Certified correlations of a spin-(½, ½, 3/2, ½) Heisenberg strip with four sites, one square and one pendant spin per cell

Each cell n ∈ ℤ has spins aₙ, bₙ, cₙ and dₙ of lengths ½, ½, 3/2 and ½ (ħ = 1), and

H = Σₙ [aₙ·bₙ + aₙ·cₙ + aₙ·dₙ + cₙ·aₙ₊₁ + dₙ·aₙ₊₁].

Bound the mean of O = dₙ·cₙ₊₁, averaged over n, in every ground state, and then other correlations.

Bounds, including those on probabilities, are rounded outwards (lower ones down, upper ones up). Widths and probabilities come from the printed bounds.

The spectrum of O runs from −1.25 to 0.75. A matrix-product state of bond dimension χ = 16 has energy at most U = −2.727 per cell. A ground state of H is a trial state for H + tΣₙO, so if that operator's energy is at least L(t), then t⟨O⟩ ≥ L(t) − U.

For t = 0.25, that operator is the sum of the translates of

K = a₂·b₂ + a₂·c₂ + a₂·d₂ + c₁·a₂ + d₁·a₂ + 0.25 d₁·c₂.

The lowest sectors of K begin at −2.0625 for total spin 2, −2.5625 for 3 and −2.5625 for 4. So ⟨O⟩ ≥ (−2.5625 + 2.727)/0.25 ≥ 0.658.

Averaged over translations, any state's density matrix on the consecutive sites c₁, d₁, a₂, b₂, c₂, d₂, a₃, b₃, c₃ (written c₁…c₃) has equal marginals on its first and last five spins. Minimizing the energy over all such matrices, at round values of t picked with hindsight from the optimization below, gives:

t | L(t) | ⟨O⟩
−10 | −10.200 | ≤ 0.748
−5 | −6.458 | ≤ 0.747
−2 | −4.221 | ≤ 0.747
0.1 | −2.6653 | ≥ 0.617
0.2 | −2.5920 | ≥ 0.675
0.5 | −2.635 | ≥ 0.184

With t optimized for each side, and shown rounded, the interval closes as follows. Each row rests on separate certificates, which are not printed. At infinite t, H drops out, which leaves a bound on O alone, such as an end of its spectrum. Widths are fractions of the operator's spectral range.

best cluster tried of each length, by L(0) | L(0) | best t (lower, upper) | ⟨O⟩ | width | time
c₁…d₂ | −2.75001 | 0.285, −∞ | 0.669 to 0.75 | 4.1% | 0.2 s
b₁…d₂ | −2.746 | 0.285, −∞ | 0.680 to 0.75 | 3.5% | 0.4 s
a₁…d₂ | −2.746 | 0.285, −∞ | 0.680 to 0.75 | 3.5% | 0.7 s
c₁…c₃ | −2.739 | 0.285, −3.3 | 0.690 to 0.746 | 2.8% | 5 s

Without any U, c₁…c₃ allows −1.25 to 0.75; with U = −2.24999 (χ = 1), −0.762 to 0.75; with U = −2.675 (χ = 2), 0.509 to 0.75.

The same method bounds other means. The last two columns, from the density matrix that gives L(0) and from the trial state, are uncertified.

operator | spectral range | proved on c₁…c₃ | width | at L(0) | trial state
aₙ·bₙ | 1 | −0.359 to −0.256 | 10% | −0.308 | −0.310
aₙ·cₙ | 2 | −0.977 to −0.828 | 7.5% | −0.905 | −0.906
aₙ·dₙ | 1 | −0.352 to −0.259 | 9.3% | −0.304 | −0.302
bₙ·cₙ | 2 | 0.703 to 0.75 | 2.4% | 0.750 | 0.736
cₙ·dₙ | 2 | 0.721 to 0.75 | 1.5% | 0.750 | 0.750
bₙ·dₙ | 1 | 0.229 to 0.25 | 2.1% | 0.250 | 0.245
bₙ·aₙ₊₁ | 1 | −0.343 to −0.135 | 21% | −0.298 | −0.206
dₙ·cₙ₊₁ | 2 | 0.690 to 0.746 | 2.8% | 0.735 | 0.722
aₙ·aₙ₊₁ | 1 | 0.186 to 0.238 | 5.2% | 0.219 | 0.205

These averages over n have consequences. The spins aₙ and bₙ are entangled for at least some n, as −0.256 < −0.25, the limit for separable states, and form a singlet with mean probability 50.6 to 60.9%. The spins aₙ and cₙ are entangled for at least some n, as −0.828 < −0.75. The spins aₙ and dₙ are entangled for at least some n, as −0.259 < −0.25, and form a singlet with mean probability 50.9 to 60.2%.